Free energy of the Ising ferromagnet on the trellis lattice

The infinite trellis lattice has sites A and B in each cell (x,y). The bonds are A–A(1,0), A–B, A–B(−1,0), A–B(0,−1), B–B(1,0) and their translates, where a bare letter means cell 0. Each site has a spin + or −, and δᵢⱼ is 1 for equal spins and 0 otherwise. The Boltzmann weight has a factor (3/2)^δᵢⱼ for each bond. Up to a shift of the energy's zero, that is H = −ΣJσᵢσⱼ with βJ = 0.203. Z sums these weights on a box of N sites with free boundaries. Bound p = lim (ln Z)/N, which is −βf per site.

Bounds are rounded outwards (lower ones down, upper ones up). Gaps and percentages come from the printed numbers.

Give the states +, − independent probabilities (3/5, 2/5) on every site. By Gibbs–Bogoliubov, p is at least any state's entropy plus its mean log weight, here 0.6730 + (13/10) ln(3/2), so p ≥ 1.2001.

Order the sites by y, then x, then letter, and write the weight as a product of one factor W per site, which depends on that site and on a few earlier ones, its shield. Summing over the last site turns its W into a number R(shield), and so on backwards, so each site multiplies Z by between min R and max R. Moving a positive factor from some sites in one W to their translates in another leaves p unchanged, and can make R more even. Each site is numbered 0, and its shield 1, 2, … is the first k of its list, but always includes those before the semicolon, with which it interacts.
A: B(−1,0), A(−1,0), B(0,−1); B(1,−1), B(2,−1), B(3,−1), B(4,−1), B(−2,0), B(5,−1), B(−3,0), B(6,−1), B(−4,0)
B: A, B(−1,0); B(1,−1), B(2,−1), B(3,−1), B(−2,0), B(4,−1), B(−3,0), B(5,−1), B(−4,0), B(6,−1), B(−5,0)
Shield states are listed up to reversing all spins.

With nothing moved, only the sites that interact with site 0 matter.
A: W = (3/2)^(δ₀₁ + δ₀₂ + δ₀₃), so R(+++) = 27/8 + 1 = 35/8, R(++−) = R(+−+) = R(+−−) = 9/4 + 3/2 = 15/4.
B: W = (3/2)^(δ₀₁ + δ₀₂), so R(++) = 9/4 + 1 = 13/4, R(+−) = 2×3/2 = 3.
Hence 15/4 × 3 ≤ e^(2p) ≤ 35/8 × 13/4, and 1.210 ≤ p ≤ 1.328.

At k = 2, move factors from 1,2 of A to 0,1 of B and 1,2 of B to 0,1 of A.
A: W = (3/2)^(δ₀₁ + δ₀₂ + δ₀₃) · (37/38)^δ₁₂ · (11/10)^δ₀₁, so R(+++) = 3.61480 + 0.97368 ≈ 4.588, R(++−) = 2.4099 + 1.4605 ≈ 3.870, R(+−+) = 2.475 + 1.500 = 3.975, R(+−−) = 1.650 + 2.250 = 3.900.
B: W = (3/2)^(δ₀₁ + δ₀₂) · (38/37)^δ₀₁ · (10/11)^δ₁₂, so R(++) = 855/407 + 10/11 = 1225/407, R(+−) = 57/37 + 3/2 = 225/74.
Hence, rounding outwards, 3.870 × 1225/407 ≤ e^(2p) ≤ 4.589 × 225/74, and 1.227 ≤ p ≤ 1.318.

At k = 3, move factors from 1,2 of A to 0,1 of B; 1,3 of A to 0,3 of B and 1,2 of B to 0,1 of A.
A: W = (3/2)^(δ₀₁ + δ₀₂ + δ₀₃) · (10/11)^(δ₁₂ + δ₁₃) · (12/11)^δ₀₁, so R(+++) = 3.043 + 0.826 = 3.869, R(++−) = R(+−+) = 2.231 + 1.364 = 3.595, R(+−−) = 1.636 + 2.250 = 3.886.
B: W = (3/2)^(δ₀₁ + δ₀₂) · (11/10)^(δ₀₁ + δ₀₃) · (11/12)^δ₁₂, so R(+++) = 2.4956 + 0.9167 ≈ 3.412, R(++−) = 2.269 + 1.008 = 3.277, R(+−+) = 1.815 + 1.500 = 3.315, R(+−−) = 2×1.650 = 3.300.
Hence, rounding outwards, 3.595 × 3.277 ≤ e^(2p) ≤ 3.887 × 3.413, and 1.233 ≤ p ≤ 1.293.

At k = 4, move factors from 2,3 of A to 0,4 of A; 1,2 of A to 0,1 of B; 1,3 of A to 0,3 of B; 1,4 of A to 0,4 of B; 1,2 of B to 0,1 of A and 1,3 of B to 0,4 of A.
A: W = (3/2)^(δ₀₁ + δ₀₂ + δ₀₃) · (17/16)^(δ₀₄ − δ₂₃) · (10/11)^(δ₁₂ + δ₁₃) · (52/53)^δ₁₄ · (21/19)^δ₀₁ · (38/37)^δ₀₄, so R(++++) = 3.1064 + 0.7632 ≈ 3.870, R(+++−) = 2.9015 + 0.8488 ≈ 3.750, R(++−+) = R(+−++) = 2.420 + 1.338 = 3.758, R(++−−) = R(+−+−) = 2.261 + 1.488 = 3.749, R(+−−+) = 1.6706 + 2.0777 ≈ 3.748, R(+−−−) = 1.560 + 2.311 = 3.871.
B: W = (3/2)^(δ₀₁ + δ₀₂) · (11/10)^(δ₀₁ + δ₀₃) · (53/52)^δ₀₄ · (19/21)^δ₁₂ · (37/38)^δ₁₃, so R(++++) = 3.325, R(+++−) = 3.296, R(++−+) = 3.278, R(++−−) = 2.2393 + 1.0144 ≈ 3.254, R(+−++) = 3.262, R(+−+−) = 3.256, R(+−−+) = R(+−−−) = 1.682 + 1.650 = 3.332.
Hence, rounding outwards, 3.748 × 3.253 ≤ e^(2p) ≤ 3.872 × 3.332, and 1.250 ≤ p ≤ 1.279.

Next, arbitrary moved factors are optimized for each side separately, the lower one by a local search. The upper bound is then the Markov entropy decomposition, which replaces the entropy per site by that of a site given its shield. Gaps are relative to Δ = p − 1.2000, the gain over uniformly random states, which is 0.0623 at the midpoint of the best bounds.
k | shield states | p ≥ | p ≤ | gap/Δ | time
2 | 6 | 1.231 | 1.290 | 95% | 0.2 s
3 | 8 | 1.238 | 1.287 | 79% | 0.2 s
4 | 16 | 1.255 | 1.270 | 24% | 0.2 s
5 | 32 | 1.2598 | 1.2648 | 8.0% | 0.2 s
6 | 64 | 1.2608 | 1.2637 | 4.7% | 0.3 s
8 | 256 | 1.26181 | 1.26278 | 1.6% | 0.7 s
10 | 1,024 | 1.26213 | 1.26247 | 0.55% | 6 s
12 | 4,096 | 1.26224 | 1.26236 | 0.19% | 25 s

Adding B(1,−1) for A and B(2,−1) for B at k = 4 divides the gap by 3.3, while adding B(1,−1) for B at k = 3 removes 17% of it. The Bethe approximation, 1.2510, lies 18% of Δ below the best lower bound. At k = 8, the upper bound is 1.328 with nothing moved, no better with one-site factors, 1.26317 with pairs, no better with triples and 1.26278 with four-site factors, as with all factors.

The local distribution that attains the k = 12 upper bound has, uncertified, ⟨δᵢⱼ⟩ = 0.638, against 0.520 in the product state. With the weight (3/2)^(δᵢⱼ) changed to w^(δᵢⱼ), w = 25/17 gives p ≤ 1.23103 and w = 153/100 gives p ≤ 1.29416. As p is convex in ln w, with slope (5/2)⟨δᵢⱼ⟩, chords to p ≥ 1.26224 prove 0.630 ≤ ⟨δᵢⱼ⟩ ≤ 0.645, averaged over bonds. For the entropy s = p − (5/2)⟨δᵢⱼ⟩ ln(3/2) that means 0.608 ≤ s ≤ 0.624, out of ln 2 = 0.693.